Partition function of an Ising spin glass on a prism over a 6-gon

Spins σ = ±1 on sites a to l have H = −ΣJσσ′ over 18 bonds.
J = 1: ab, af, ag, bc, cd, ci, de, dj, ek, fl, gh, gl, ij, jk
J = −1: bh, ef, hi, kl
Bound ln Z at kT = 2.

Bounds are rounded outwards (lower ones down, upper ones up), and the gaps between them come from the printed numbers.

As a trial state, keep only the tree ag, bh, ci, dj, ek, fl, gl, hi, ij, jk, kl. Correlations multiply along it, with t = tanh(1/2) = 0.46212, so the other bonds' J⟨σσ⟩ are: ab via glkjih, −t⁷; af via gl, t³; bc via hi, t³; cd via ij, t³; de via jk, t³; ef via kl, t³; gh via lkji, t⁵. Gibbs–Bogoliubov adds (5t³ + t⁵ − t⁷)/T to 12 ln 2 + 11 ln cosh(1/2), so ln Z ≥ 9.894. Retuning the tree's correlations gives 10.127, with ek moving most, to 0.77.

If a random tree contains each bond with probability ρ, then H is the mean of tree models with couplings J/ρ, and convexity bounds ln Z from above. With the two trees
ab, af, bh, cd, dj, ef, fl, gh, hi, ij, jk
af, ag, bc, bh, ci, de, dj, ek, gl, ij, kl
equally likely, ln Z ≤ 12 ln 2 + 7 ln cosh(1) + 4 ln cosh(1/2) ≤ 11.835. Over all 8,100 spanning trees, ρ is the effective resistance: 26/45 on ag, bh, ci, dj, ek, fl; 113/180 on ab, af, bc, cd, de, ef, gh, gl, hi, ij, jk, kl. That gives 11.653.

Any n sites can hold Σρ ≤ n − 1, and within that limit the best ρ evens out |J|/ρ. The densest part is the whole graph, with Σ|J| = 18 for eleven tree bonds. So ln Z ≤ 12 ln 2 + 11 ln cosh(9/11) ≤ 11.650, whatever the signs.

Splitting Z by the relative signs of some spins merges them into one, which feels the sum of their fields. Each line bounds one branch's ln Z with its own best ρ, after any constant ΣJσσ′/T among the merged spins.
a = h: field f + 2g − i; 11 ln 2 + ln cosh(1) + 8 ln cosh(13/16) + ln cosh(1/2) ≤ 10.5713
a = −h: field 2b + f + i; 11 ln 2 + ln cosh(1) + 8 ln cosh(13/16) + ln cosh(1/2) ≤ 10.5713
a = h = c: field b + d + f + 2g; 10 ln 2 + ln cosh(1) + 6 ln cosh(5/6) + 2 ln cosh(1/2) ≤ 9.4847
a = h = −c: field −b − d + f + 2g − 2i; 10 ln 2 + 2 ln cosh(1) + 6 ln cosh(11/12) + ln cosh(1/2) ≤ 10.1502
a = −h = c: field 3b + d + f + 2i; 10 ln 2 + ln cosh(3/2) + ln cosh(1) + 6 ln cosh(5/6) + ln cosh(1/2) ≤ 10.2200
a = −h = −c: field b − d + f; 10 ln 2 + 6 ln cosh(3/4) + 3 ln cosh(1/2) ≤ 8.8415
a = h = c = e: field b + 2d + 2g + k; 9 ln 2 + 2 ln cosh(1) + 3 ln cosh(5/6) + 3 ln cosh(1/2) ≤ 8.406
a = h = c = −e: field b + 2f + 2g − k; 9 ln 2 + 4 ln cosh(1) + 4 ln cosh(1/2) ≤ 8.454
a = h = −c = e: field −b + 2g − 2i + k; 9 ln 2 + 2 ln cosh(1) + 3 ln cosh(5/6) + 3 ln cosh(1/2) ≤ 8.406
a = h = −c = −e: field −b − 2d + 2f + 2g − 2i − k; 9 ln 2 + 7 ln cosh(15/14) + ln cosh(1/2) ≤ 9.783
a = −h = c = e: field 3b + 2d + 2i + k; 9 ln 2 + ln cosh(3/2) + 4 ln cosh(1) + 3 ln cosh(1/2) ≤ 9.190
a = −h = c = −e: field 3b + 2f + 2i − k; 9 ln 2 + ln cosh(3/2) + 2 ln cosh(1) + 3 ln cosh(5/6) + 2 ln cosh(1/2) ≤ 9.142
a = −h = −c = e: field b + k; 9 ln 2 + 8 ln cosh(1/2) ≤ 7.200
a = −h = −c = −e: field b − 2d + 2f − k; 9 ln 2 + 2 ln cosh(1) + 3 ln cosh(5/6) + 3 ln cosh(1/2) ≤ 8.406
The table sums Z over these branches and those of further splits, giving each its own retuned tree for the lower bound. The spins are picked greedily for the upper bound, in an untimed search. Gaps are relative to ln Z − 12 ln 2, which by enumeration is 2.350.
spins merged | ln Z ≥ | ln Z ≤ | gap | time
ah | 10.273 | 11.265 | 42% | 0.1 s
ahc | 10.425 | 11.200 | 33% | 0.2 s
ahce | 10.564 | 10.939 | 16% | 0.2 s
ahcej | 10.639 | 10.764 | 5.3% | 0.3 s
ahcejl | 10.667 | 10.668 | 0.043% | 0.08 s

Of six rings of 4 bonds, abhg is frustrated. Enumeration gives the levels −16 (×2), −14 (×4), −12 (×14), −10 (×56), … and ln Z = 10.668. Bethe's choice ρ = 1 gives 10.480, which the bounds already show to be too low. At other temperatures, without branching, ln Z is bounded as follows.
T | tree ≥ | exact | reweighted ≤
8 | 8.40 | 8.46 | 8.55
4 | 8.67 | 8.89 | 9.22
1 | 16.97 | 17.10 | 19.11
1/2 | 32.72 | 32.73 | 36.71